The 5fφ level of LiH³⁺ at R = 10 bohr

An electron in ℝ³ has H = −½Δ − 3/r_A − 1/r_B in atomic units, with A and B fixed 10 apart. In ξ = (r_A+r_B)/10 and η = (r_B−r_A)/10, 5fφ has axial angular momentum m = 3, one node in ξ and no node in η. We enclose the 5fφ eigenvalue E.

Bounds are rounded outwards (lower ones down, upper ones up). Gaps and percentages come from the printed numbers, unless stated otherwise.

At R = 0 the level is the 5f state of charge 4, at −8/25. At large R, 5fφ becomes A's n = 5 parabolic state with n₁ = 1, n₂ = 0, at −9/50.

With E = −(1/50)p², 2r_Ar_B(H−E) splits into
X = −∂(ξ²−1)∂ + 9/(ξ²−1) + p²(ξ²−1) − 40ξ on ξ > 1 and Y = −∂(1−η²)∂ + 9/(1−η²) + p²(1−η²) − 20η on |η| < 1.
Let α be X's second eigenvalue, and β Y's lowest. Both grow with p, and they cancel at the p of 5fφ. So any p and λ with α ≥ λ ≥ −β prove E ≥ −(1/50)p², and the reverse inequalities prove the reverse.

For a lower bound take p = 3.56 and λ = −16.5, and put ν = 40/2p = 500/89 and x = 7.12(ξ−1). Expand in Laguerre functions, f = x^(3/2) e^(−x/2) Σ cₖLₖ⁽³⁾(x), whose squared norms go as the binomials C(k+3,3). X is the diagonal 14.24(k+2) − ν(ν−1) − 40, plus D†D with D = x d/dx + x/2 − 411/89, minus 32.04/(x+14.24). D†D is a sum of squares that link neighbouring k. The last term is −9/4 plus more squares, since f²x/(x+14.24) is the minimum of (f−d)² + xd²/14.24 over a second series d with coefficients dₖ. Dropping the squares that reach k ≥ 3 can only lower X + 16.5. It leaves a diagonal tail ≥ 19.5 and this form, exact in the proof and rounded here:
−23.21c₀² − 35.89c₁² + 52.66c₂² + (3.118c₀ + 4c₁)² + 4(2.118c₁ + 5c₂)² + 2.25(c₀ − d₀)² + 9(c₁ − d₁)² + 22.5(c₂ − d₂)² + 0.6320(d₀ − d₁)² + 3.160(d₁ − d₂)².
Gaussian elimination, here and below on the exact form, gives the pivots 2.88 (d₀), −13.0 (c₀), 12.7 (d₁), 11.9 (c₁), 24.4 (d₂), 16.6 (c₂). Each negative one counts an eigenvalue under λ, and with one negative pivot, α ≥ −16.5.

On series Σ (2l+1)uₗPₗ⁽³⁾(η) of associated Legendre functions, Y − 16.5 has the form Σ C(l+3,6)[(2l+1)(l²+l−36.5)uₗ² + 20(l+4)(uₗ−uₗ₊₁)² + 12.6736(l+4)(l+5)(uₗ−uₗ₊₂)²/(2l+3)]. Dropping the squares that reach l ≥ 9 leaves a tail ≥ 53.5 and this symmetric 6×6 band matrix:
l | diagonal | to l+1 | to l+2 | pivot
3 | 47.36 | −140 | −78.86 | 47.4
4 | 801.2 | −1120 | −580.7 | 387
5 | 6694 | −5040 | −2457 | 1835
6 | 36234 | −16800 | −7807 | 8133
7 | 126882 | −46200 | – | 38783
8 | 332824 | – | – | 193847
With no negative pivot, β ≥ 16.5 and E ≥ −(1/50)(3.56)² ≥ −0.2535.

For an upper bound keep every square, but set the coefficients with k ≥ 3 or l ≥ 9 to zero, which can only raise α and β. At p = 3.53, λ = −16.5 and ν = 2000/353, X + 16.5 gives
−23.94c₀² − 39.30c₁² + 42.95c₂² + (3.166c₀ + 4c₁)² + 4(2.166c₁ + 5c₂)² + 10(1.166c₂)² + 2.25(c₀ − d₀)² + 9(c₁ − d₁)² + 22.5(c₂ − d₂)² + 0.6374(d₀ − d₁)² + 3.187(d₁ − d₂)² + 9.561d₂²,
with pivots 2.89 (d₀), −13.4 (c₀), 12.7 (d₁), 9.35 (c₁), 33.8 (d₂), −25.6 (c₂), so α < −16.5. Y − 16.5 gives Σ C(l+3,6)[(2l+1)(l²+l−36.5)uₗ² + 20(l+4)(uₗ−uₗ₊₁)² + 12.4609(l+4)(l+5)(uₗ−uₗ₊₂)²/(2l+3)], which is about −15739 at (u₃, u₄, u₅, u₆, u₇, u₈) = (200, 59, 15, 3, 1, 0). So β < 16.5 and E < −0.2492.

Keeping N Laguerre and L Legendre terms, and tuning p, gives these bounds on E. The spreads are the distances between the two bounds on α, and on β, at the true p.
N | L | α spread | β spread | lower | upper | gap/(−E) | time
0 | 0 | – | – | −0.527 | none | – | 6 ms
3 | 2 | 0.2 | 20 | −0.395 | −0.239 | 62% | 7 ms
3 | 4 | 0.2 | 3 | −0.270 | −0.250 | 8.0% | 8 ms
3 | 6 | 0.2 | 0.03 | −0.2522 | −0.2510 | 0.48% | 8 ms
4 | 8 | 4×10⁻⁵ | 9×10⁻⁵ | −0.25141702 | −0.25141635 | 0.00027% | 9 ms
5 | 10 | 2×10⁻⁷ | 1×10⁻⁷ | −0.2514164472 | −0.2514164454 | 7.2×10⁻⁷% | 8 ms
The first row, with no squares, solves 12p + 20/p − 400/p² = 50.25. With long cuts but one whole group of squares omitted, the bound is −0.328 without 20(1−η) (30% too low), −0.318 without p²(1−η²) (26% too low), −0.293 without D†D (17% too low) and −0.2548 without the differences of the dₖ (1.3% too low).

Uncertified, the eigenfunctions of X and Y for 5fφ have ⟨ξ⟩ = 1.924, ⟨ξ²⟩ = 4.127, ⟨η⟩ = 0.503 and ⟨η²⟩ = 0.310. So ⟨1/r_A⟩ = (1/5)(1.924 + 0.503)/(4.127 − 0.310) = 0.127, ⟨1/r_B⟩ = (1/5)(1.924 − 0.503)/(4.127 − 0.310) = 0.0745. Their unrounded values give ⟨−½Δ⟩ = 0.205 and, by the virial theorem, dE/dR = 0.0047.

Changing the number of η nodes from 0, cuts that reach a gap of 0.01% before rounding give:
level | ξ, η nodes | p | N | L | E
5fφ | 1, 0 | 3.5 | 4 | 7 | [−0.25143, −0.25141]
6gφ | 1, 1 | 3.1 | 5 | 8 | [−0.19713, −0.19712]
7hφ | 1, 2 | 2.8 | 5 | 8 | [−0.15869, −0.15867]
8iφ | 1, 3 | 2.5 | 6 | 9 | [−0.12629, −0.12628]
9kφ | 1, 4 | 2.2 | 7 | 9 | [−0.10050, −0.10048]